Delsarte–Yudin bounds for 37 particles on the sphere S² with the flat-topped repulsion exp(−r⁸)

N = 37 classical particles lie on the unit sphere in ℝ³, and r is the chord between two. The energy E sums exp(−r⁸) over all 666 pairs, and E₀ is its minimum. Particles may coincide.

Bounds are rounded outwards (lower ones down, upper ones up). Gaps and the slack on the trial come from the printed bounds, and shares of the slack are rounded so that they add up.

Write exp(−r⁸) as f(t), with t = x·y = 1 − r²/2. The zonal polynomials of S² are P₁ = t, P₂ = (3t² − 1)/2, P₃ = (5t³ − 3t)/2, P₄ = (35t⁴ − 30t² + 3)/8, P₅ = (63t⁵ − 70t³ + 15t)/8, … By the addition theorem, each structure factor S_k = 1 + (2/37) Σ_pairs P_k(t) is a sum of squares. For h = Σ c_k P_k,
E = 684.5 c₀ − 18.5 h(1) + Σ_pairs (f − h) + 18.5 Σ_(k≥1) c_k S_k,
so E₀ ≥ 684.5 c₀ − 18.5 h(1) if h ≤ f and c₁, c₂, … ≥ 0. Numerically f = 0.227 + 0.514 P₁ + 0.446 P₂ + 0.128 P₃ − 0.159 P₄ − 0.221 P₅ − 0.0867 P₆ + … The negative P₄ term rules out h = f.

Linear programs find h, and interval arithmetic proves h ≤ f. The dual optimum (uncertified) gives a particle w partners at each contact point t, and its first negative S_k shows the least degree worth trying next. Up to degree 1 nothing beats h = 0 noticeably.
degree | t (w) with w ≥ 0.01 | f(t) | lower bound | next S_k ≤ −0.002 (k ≤ 30) | seconds
2 | −1 (9), 0.295 (27) | <10⁻¹², 0.019 | 9.6 | S₃ = −18 | 0.04
3 | −0.682 (14.2), 0.304 (18.8), 1 (3) | <10⁻¹², 0.023, 1 | 63.31 | S₄ = −0.81 | 0.03
4 | −0.69 (13.9), 0.29 (19), 1 (3.1) | <10⁻¹², 0.017, 1 | 63.55 | S₇ = −2.9 | 0.04
7 | −0.74 (10.6), −0.418 (4.2), 0.305 (18.1), 1 (3.1) | <10⁻¹², <10⁻¹², 0.024, 1 | 65.34 | S₁₇ = −1.6 | 0.03
17 | −0.755 (9.1), −0.578 (2.4), −0.402 (3.3), 0.306 (18.1), 1 (3.1) | <10⁻¹², <10⁻¹², <10⁻¹², 0.024, 1 | 65.44 | S₂₇ = −0.66 | 0.04
27 | −0.758 (9.1), −0.532 (3.1), −0.403 (2.6), 0.306 (18.1), 1 (3.1) | <10⁻¹², <10⁻¹², <10⁻¹², 0.024, 1 | 65.44 | – | 0.06

The best of 300 descents puts the particles on 8 sites, to within r = 0.02: 5 sites holding 5 and 3 sites holding 4. Between sites t runs from −0.797 to 0.282. Its S_k start 0.097, 0.34, 0.030, 3.9, 14, 3.5. Its verified energy gives 65.44 ≤ E₀ ≤ 70.76. Relative to the upper bound, the gap is 86% at degree 2, 11% at 3, 10% at 4, 7.7% at 7, 7.5% at 17 and 7.5% at 27.

A short certificate is exactly
h = 0.1221 + 0.326 P₁ + 0.311 P₂ + 0.2 P₃ + 0.04 P₇,
with h ≤ f proved on 14 subintervals. It has h(1) = 0.9991 against f(1) = 1, so E₀ ≥ 65.09. Its slack on the trial is 5.67. From unrounded values, the S_k supply 56.3% of that, including S₁ (10.3%), S₂ (34.7%) and S₇ (9.3%). The table shares out the rest, assigning the trial's pairs to the nearest local minimum of f − h.
t | P₁, P₂, P₃, P₇ | f | h | pairs | share of slack
−0.742 | −0.742, 0.326, 0.092, 0.002 | <10⁻¹² | −4×10⁻⁵ | 170 | 3.6%
−0.421 | −0.421, −0.234, 0.445, −0.038 | <10⁻¹² | −0.0005 | 85 | 1.0%
0.305 | 0.305, −0.36, −0.387, −0.216 | 0.0239 | 0.0235 | 343 | 38.0%
1 | 1, 1, 1, 1 | 1.0000 | 0.9991 | 68 | 1.1%

The same h gives E₀ ≥ 0.06105N² − 0.49955N for every N.
N | lower | trial's sites × occupancy | upper
35 | 57.30 | 3×5 + 5×4 | 62.48
36 | 61.13 | 4×5 + 4×4 | 66.62
37 | 65.09 | 5×5 + 3×4 | 70.76
38 | 69.17 | 2×5 + 7×4 | 74.58
39 | 73.37 | 1×6 + 5×5 + 2×4 | 80.06

Must particles come close? If all pairs have r ≥ r₀, h ≤ f is only needed there, and degree 30 gives E ≥ 65.76 for r₀ = 0.05, E ≥ 68.50 for r₀ = 0.1 and E ≥ 80.38 for r₀ = 0.2. The last exceeds the upper bound, so every ground state has a pair with r < 0.2.